Interstitial ordering on the stacked triangular lattice, with a hard core, V₃ and V₃′

The infinite stacked triangular lattice consists of the integer points (x, y, z), with metric R² = x² + xy + y² + 2z². Each site has an occupation n = 0 or 1, and H = Σ V nᵢnⱼ, counting each pair once, with couplings labelled by symmetry class. No two particles may form a pair of class 1 or 2. The particles model guest atoms in the galleries of a layered host, ignoring any lower symmetry of the host.

class | R² | example | pairs per site
1 | 1 | (0,0,0) to (1,0,0) | 3
2 | 2 | (0,0,0) to (0,0,1) | 1
3 | 3 | (0,0,0) to (1,0,1), Δz = ±1 | 6
3′ | 3 | (0,0,0) to (1,1,0), Δz = 0 | 3

Bound the least energy per site E₀ at each filling θ from 0 to close packing, for (V₃, V₃′) = (−20, 13), (4, −1), (4, 3) and (1, 1).

With spatial averages θ = ⟨n⟩ and P = ⟨nᵢnⱼ⟩, the energy per site is E = 6V₃P₃ + 3V₃′P₃′. An inequality that holds in every state of a small cluster can be averaged over all the cluster's symmetry images. That makes it a linear constraint on these moments in any configuration, periodic or not. Below, a, b, c, … are the values on a cluster's sites, in order, and brackets give the classes of their pairs. Coexisting domains of two structures attain the chord between their points (θ, E). Kanamori's method proves a chord to be E₀ by writing E minus the chord as a sum of nonnegative terms.

For (−20, 13), E = −120P₃ + 39P₃′. A search of periodic cells suggests these structures, with moments (θ, P₃, P₃′):
I: the empty lattice; (0, 0, 0); E = 0
II: particles only at (0,0,0), with periods (1,0,1), (1,0,−1), (0,2,0) (4-site cell); (1/4, 1/12, 0); E = −10
III: particles only where x − y − z ≡ 0 mod 3 (3-site cell); (1/3, 1/6, 1/3); E = −7

On the 6-site cluster a (0,0,0), b (1,0,0), c (0,1,0), d (1,1,0), e (1,0,1), f (0,1,1) [ab, ac, bc, bd, be, cd, cf, ef excluded; ae, af, bf, ce, de, df in class 3; ad in 3′], the integer N = a+b+c+d−e−f has ⟨N⟩ = 2θ and ⟨N²⟩ = 6θ − 12P₃ + 2P₃′, so N(N−1) ≥ 0 gives L₁ = 2θ − 6P₃ + P₃′ ≥ 0.
Chord I–II is exact, as E + 40θ = 20L₁ + 19P₃′ ≥ 0.
On the rhombus a (0,0,0), b (1,0,0), c (0,1,0), d (1,1,0) [ab, ac, bc, bd, cd excluded; ad in 3′], N = a+b+c+d has ⟨N⟩ = 4θ and ⟨N²⟩ = 4θ + 2P₃′, so (N−1)(N−2) ≥ 0 gives L₂ = 1 − 4θ + P₃′ ≥ 0.
Chord II–III is exact, as E − (36θ − 19) = 20L₁ + 19L₂ ≥ 0.
On (0,0,0), (1,1,0) [in class 3′], L₃ = ⟨b(1−a)⟩ = θ − P₃′ ≥ 0.
Also 1/3 − θ = (1/3)L₂ + (1/3)L₃, so III is close-packed.

So at chemical potential μ the ground state has θ = 1/4 for −40 < μ < 36. A linear program at fixed θ also bounds E₀, starting from the range that the one-site moment leaves each term alone (Fréchet's inequalities). The table gives its bound at the θ of II and III as larger clusters are admitted, and the worst gap there, relative to |E| = 10 of II.

θ | 1/4 | 1/3 | gap
each term alone (Fréchet) | −30 | −40 | 330%
plus L on ≤ 4 sites | −30 | −27 | 200%
plus L on ≤ 6 sites | −10 | −7 | 0

For (4, −1), E = 24P₃ − 3P₃′. The candidates are:
I: θ = 0, E = 0
IV: particles only where 2x − 2y + 3z ≡ 0 mod 6 (6-site cell); (1/6, 0, 1/6); E = −1/2
III: θ = 1/3, E = 3

Chord I–IV is exact, as E + 3θ = 3L₃ + 24P₃ ≥ 0.
On a (0,0,0), b (1,0,0), c (0,1,0), d (0,0,1), e (1,0,1), f (0,1,1) [ab, ac, ad, bc, be, cf, de, df, ef excluded; ae, af, bd, bf, cd, ce in 3], N = a+b+c+d+e+f has ⟨N⟩ = 6θ and ⟨N²⟩ = 6θ + 12P₃, so (N−1)(N−2) ≥ 0 gives L₄ = 1 − 6θ + 6P₃ ≥ 0.
Chord IV–III is exact, as E − (21θ − 4) = 3L₃ + 4L₄ ≥ 0.
So θ = 1/6 for −3 < μ < 21. At θ = 1/3 the linear program's bound, with Fréchet's inequalities always kept, drops from 3 to −1 without L₄. No other single L matters there.

For (4, 3), E = 24P₃ + 9P₃′. The candidates are:
I: θ = 0, E = 0
V: particles only at (0,0,0), with periods (2,0,0), (0,2,0), (0,0,2) (8-site cell); (1/8, 0, 0); E = 0
VI: particles only where x − y + 3z ≡ 0 mod 6 (6-site cell); (1/6, 0, 1/18); E = 1/2
II: θ = 1/4, E = 2
III: θ = 1/3, E = 7

Chord I–V is exact, as E = 24P₃ + 9P₃′ ≥ 0.
On a (1,−1,0), b (2,−1,0), c (0,0,0), d (1,0,0), e (2,0,0), f (0,1,0), g (1,1,0), k (0,0,1), l (1,0,1), m (2,0,1), o (0,1,1), p (1,1,1), add these lines, whose means follow the arrows:
  −2(c + d + e + f + g + l + o + p) → −16θ
  2(ak + bm + cl + co + do + dp + el + ep + fk + fl + fp + gl + gm + go) + dk + dm → 30P₃
  2(af + bg + cg + ef + kp + mo) → 12P₃′
  2ce − 2km → 0, in a further class 4, with R² = 4
  2(cp + eo) − 2(am + bk) → 0, in a further class 5, with R² = 5
Over 125 allowed states the least sum is −2, so L₅ = 1 − 8θ + 15P₃ + 6P₃′ ≥ 0.
Chord V–VI is exact, as E − (12θ − 3/2) = (3/2)L₅ + (3/2)P₃ ≥ 0.
On the sites of L₅, add:
  −(k + m) − 3(c + e) − 6(d + f + g + l + o + p) → −44θ
  6(do + dp + fl + fp + gl + go) + 5(fk + gm) + 3(cl + co + el + ep) + dk + dm → 60P₃
  5(kp + mo) + 4(af + bg) + 3(cg + ef) → 24P₃′
  3(cp + eo) + fm + gk − 4(am + bk) → 0, in class 5
Over 125 allowed states the least sum is −6, so L₆ = 3 − 22θ + 30P₃ + 12P₃′ ≥ 0.
Chord VI–II is exact, as E − (18θ − 5/2) = (1/4)L₄ + (3/4)L₆ ≥ 0.
Chord II–III is exact, as E − (60θ − 13) = 9L₂ + 4L₄ ≥ 0.
So θ = 1/8 for 0 < μ < 12, θ = 1/6 for 12 < μ < 18 and θ = 1/4 for 18 < μ < 60. At θ = 1/3 the linear program's bound drops from 7 to 49/15 without L₄. No other single L matters there.

For (1, 1), E = 6P₃ + 3P₃′. The candidates are:
I: θ = 0, E = 0
V: θ = 1/8, E = 0
II: θ = 1/4, E = 1/2
III: θ = 1/3, E = 2

Chord I–V is exact, as E = 6P₃ + 3P₃′ ≥ 0.
On a (1,0,0), b (2,0,0), c (0,1,0), d (1,1,0), e (2,1,0), f (0,2,0), g (1,2,0), k (1,0,1), l (2,0,1), m (0,1,1), o (1,1,1), p (2,1,1), r (0,2,1), s (1,2,1), add:
  −(a + b + c + e + f + g + k + l + m + p + r + s) − 2(d + o) → −16θ
  al + am + ao + bk + bo + bp + ck + co + cr + dk + dl + dm + dp + dr + ds + el + eo + es + fm + fo + fs + go + gp + gr → 24P₃
  ae + af + bc + bg + cg + ef + kp + kr + lm + ls + ms + pr → 12P₃′
Over 235 allowed states the least sum is −2, so L₇ = 1 − 8θ + 12P₃ + 6P₃′ ≥ 0.
Chord V–II is exact, as E − (4θ − 1/2) = (1/2)L₇ ≥ 0.
Chord II–III is exact, as E − (18θ − 4) = 3L₂ + L₄ ≥ 0.
So θ = 1/8 for 0 < μ < 4 and θ = 1/4 for 4 < μ < 18. At θ = 1/3 the linear program's bound drops from 2 to 16/15 without L₄. No other single L matters there.

The searches whose results were kept took 0.4 s, with candidate clusters and inequalities already listed.